A moment hierarchy for spins 1/2 on a polyhedron of 16 triangles and 8 quadrilaterals

All 18 sites have spin s = 1/2. H = Σ J Sᵢ·Sⱼ over 40 bonds:
J = 1 on the path 1–2–…–18, 1–3, 1–4, 2–4, 2–9, 3–14, 3–16, 4–14, 5–7, 5–8, 5–9, 6–8, 7–14, 8–12, 9–16, 9–17, 10–12, 10–13, 11–13, 12–14, 13–17, 15–17, 15–18, 16–18
It has 262,144 states and 8 site symmetries. Enclose its ground-state energy E₀.

Bounds are rounded outwards (lower ones down, upper ones up). Gaps and percentages come from the printed bounds.

Luttinger–Tisza. As a matrix, J + diag(μ) ⪰ 0 for μ = 1 on {1,6,11,18}, 2 on {2,7,10,15}, 3 on {3,4,5,8,12,13,16,17} and 6 on {9,14}. Then H + ½Σ μSᵢ² is a sum of squares, and E₀ ≥ −½Σ μ s(s+1) = −½(4×1×0.75 + 4×2×0.75 + 8×3×0.75 + 2×6×0.75) ≥ −18.0000. With s² instead, unentangled states have ⟨H⟩ ≥ −6.0000.

Or split H into solvable pieces and their symmetry images, and add up the minima. S(A) sums the spins on the sites A:
  0.5 S₉·S(2,5,10,17) ≥ −0.5×(1/2)×(2 + 1) = −0.75; likewise S₉·S(2,8,10,16), S₁₄·S(3,7,12,15) and S₁₄·S(4,7,13,15)
  0.5 S(1,2,3,4)² ≥ 0; likewise S(5,6,7,8)², S(10,11,12,13)² and S(15,16,17,18)²
  0.5 S₃·S(14,16) ≥ −0.5×(1/2)×(1 + 1) = −0.5 [8 images]
Pairs in several pieces get their full J: 2×0.5 = 1 on 2–9, 3–14, 3–16 (and pairs equivalent by symmetry). Subtract the squares' s(s+1) terms, 8×0.75 = 6. So E₀ ≥ −4×0.75 − 8×0.5 − 6 = −13. Luttinger–Tisza's optimum would make 0.5 S₉·S(2,5,10,17) ≈ −1.50, below its minimum.

Singlets on 1–2, 3–16, 4–14, 5–8, 6–7, 9–17, 10–13, 11–12, 15–18 give E₀ ≤ −9×0.75 = −6.75.

Matrix-product states of spin 0 keeping 10, 30, 100 and 126 multiplets (1 s) certify E₀ ≤ −9.4288, −9.4647, −9.4651 and −9.4651. From below, minimize ⟨H⟩ over moments that obey ⟨O†O⟩ ≥ 0 for O in a growing span of operators, and two commutator conditions that any ground state meets. Quadratics are Sᵢ·Sⱼ, Sᵢ×Sⱼ and the symmetric traceless tensors SᵢᵃSⱼᵇ. Gaps are relative to the best trial energy, −9.4651:
  the identity and the 18 spins, which is Luttinger–Tisza with the best μ (28 moments, <0.1 s): E₀ ≥ −18.0000, gap 90%
  + quadratics on the 40 bonds (289 moments, 0.1 s): E₀ ≥ −9.9242, gap 4.9%
  + quadratics on 102 pairs within distance 2 (1007 moments, 1 s): E₀ ≥ −9.7247, gap 2.7%
  + quadratics on all 153 pairs (1260 moments, 3 s): E₀ ≥ −9.6660, gap 2.1%
  + ⟨[H, Sᵢ·Sⱼ×Sₖ]⟩ = 0 (1260 moments, 3 s): E₀ ≥ −9.6497, gap 2.0%
  + ⟨[O†, [H, O]]⟩ ≥ 0 (1260 moments, 13 s): E₀ ≥ −9.5883, gap 1.3%
So −0.53269 ≤ E₀/18 ≤ −0.52583. Entanglement gains at least −6 + 9.4651 = 3.4651, and the enclosure's width, 0.1232, is 3.6% of that.

The quadratics gain 8.334 in reaching −9.6660. That bound falls to −9.7615 (1% of the gain lost) without Sᵢ·Sⱼ, falls to −9.7281 (under 1% of the gain lost) without Sᵢ×Sⱼ and falls to −9.6725 (under 1% of the gain lost) without the tensors.

Uncertified mean ⟨Sᵢ·Sⱼ⟩ in the last relaxation (trial state in brackets), for 54 of the 153 pairs:
  distance 1: 0.180 (0.233) on 4 pairs like 1–2, −0.420 (−0.435) on 8 pairs like 1–3, −0.354 (−0.369) on 8 pairs like 2–3, −0.360 (−0.350) on 4 pairs like 2–9, 0.201 (0.220) on 4 pairs like 3–4, −0.268 (−0.272) on 8 pairs like 3–14, −0.334 (−0.318) on 4 pairs like 3–16
  distance 2: 0.172 (0.182) on 8 pairs like 1–5
  distance 3: −0.160 (−0.191) on 4 pairs like 1–6
  distance 4: 0.127 (0.142) on 2 pairs like 1–11
The pieces' gap of 37% arises as the trial state's unrounded correlations give 0.5 S₉·S(2,5,10,17) ≈ −0.62 against −0.75, 0.5 S(1,2,3,4)² ≈ 0.35 against 0 and 0.5 S₃·S(14,16) ≈ −0.29 against −0.5.

With ⟨H⟩ at most the trial energy, quadratics and commutators certify that in any ground state ⟨Sᵢ·Sⱼ⟩, averaged over the 4 pairs like 1–2, is in [−0.102, 0.238], which leaves its sign open. Likewise S(S+1) ≤ 1.3, so the total spin is 0.